Charge transfer with three strictly correlated electrons on 6 sites of a square lattice

A finite lattice model has three electrons, at most one per site. The sites are A (1,0), B (0,1), C (1,1), D (2,1), E (1,2), F (2,2):

    A
  B C D
    E F

The gate-screened pair energy 120(1/r − 1/√(r² + 4)) is rounded to w = 66, 36, 18, 14 at squared distances r² = 1, 2, 4, 5. For 0 ≤ x ≤ 0.9 the mean occupations are ρ = A x, B 0.9 − x, C 0.4, D 0.6, E 1 − x, F 0.1 + x. A plan is a mixture of configurations (lists of occupied sites) with these means, and V(x) is the least mean repulsion of any plan.

The pair energies are
   B  C  D  E  F
A 36 66 36 18 14
B    66 18 36 14
C       66 66 36
D          36 66
E             66

Lower bounds. For a potential u on the sites, let c be the least of repulsion minus summed u over the 20 configurations. Averaging over a plan gives V(x) ≥ c + Σ u_i ρ_i(x), a line of slope u_A + u_F − u_B − u_E. Each u below is optimal at the stated x, and a configuration that attains c is in brackets.
1. At x = 0, u = (0, 18, 78, 0, 70, 18) has c = 90 − 88 = 2 (ABE) and Σuρ = 119.2 − 70x, so V ≥ 121.2 − 70x.
2. At x = 0.9, u = (18, 0, 70, 70, 52, 78) has c = 116 − 166 = −50 (ACF) and Σuρ = 129.8 + 44x, so V ≥ 79.8 + 44x.
3. Lines 1 and 2 cross at x ≈ 0.36, where u = (0, 0, 70, 52, 52, 60) has c = 116 − 130 = −14 (ACF) and Σuρ = 117.2 + 8x, so V ≥ 103.2 + 8x.
4. Lines 1 and 3 cross at x ≈ 0.23, where u = (0, 0, 70, 10, 52, 18) has c = 150 − 122 = 28 (ACE) and Σuρ = 87.8 − 34x, so V ≥ 115.8 − 34x.

Upper bounds. At both ends, and wherever the highest line changes, a plan attains it:
x = 0: 0.6 BDE + 0.3 BCE + 0.1 CEF costs 0.6·90 + 0.3·168 + 0.1·168 = 121.2.
Lines 1 and 4, x = 5.4/36 = 0.15: 0.6 BDE + 0.15 ACE + 0.15 BCF + 0.1 CEF costs 0.6·90 + 0.15·150 + 0.15·116 + 0.1·168 = 110.7.
Lines 4 and 3, x = 12.6/42 = 0.3: 0.6 BDE + 0.3 ACF + 0.1 CEF costs 0.6·90 + 0.3·116 + 0.1·168 = 105.6.
Lines 3 and 2, x = 23.4/36 = 0.65: 0.3 ACF + 0.25 ADE + 0.25 BDF + 0.1 AEF + 0.1 CDF costs 0.3·116 + 0.25·90 + 0.25·98 + 0.1·98 + 0.1·168 = 108.4.
x = 0.9: 0.5 ADF + 0.3 ACF + 0.1 AEF + 0.1 CDF costs 0.5·116 + 0.3·116 + 0.1·98 + 0.1·168 = 119.4.
Mixing neighbouring plans attains it in between, so V is exact throughout. Its greatest sag below its end-to-end chord is 15, and relative to that the largest gap was 69% with 2 lines and 19% with 3.

At a kink two potentials are optimal, so their difference stops a combination of counts n from fluctuating:
x | slope | in every optimal plan
0.15 | −70 → −34 | 14n(D) + 9n(AF) + 5n(C) = 14, and also n(ADF) = 1
0.3 | −34 → 8 | n(DF) = 1
0.65 | 8 → 44 | n(ADF) = 2
For any bias b between −34 and 8, V(x) − bx is least at x = 0.3.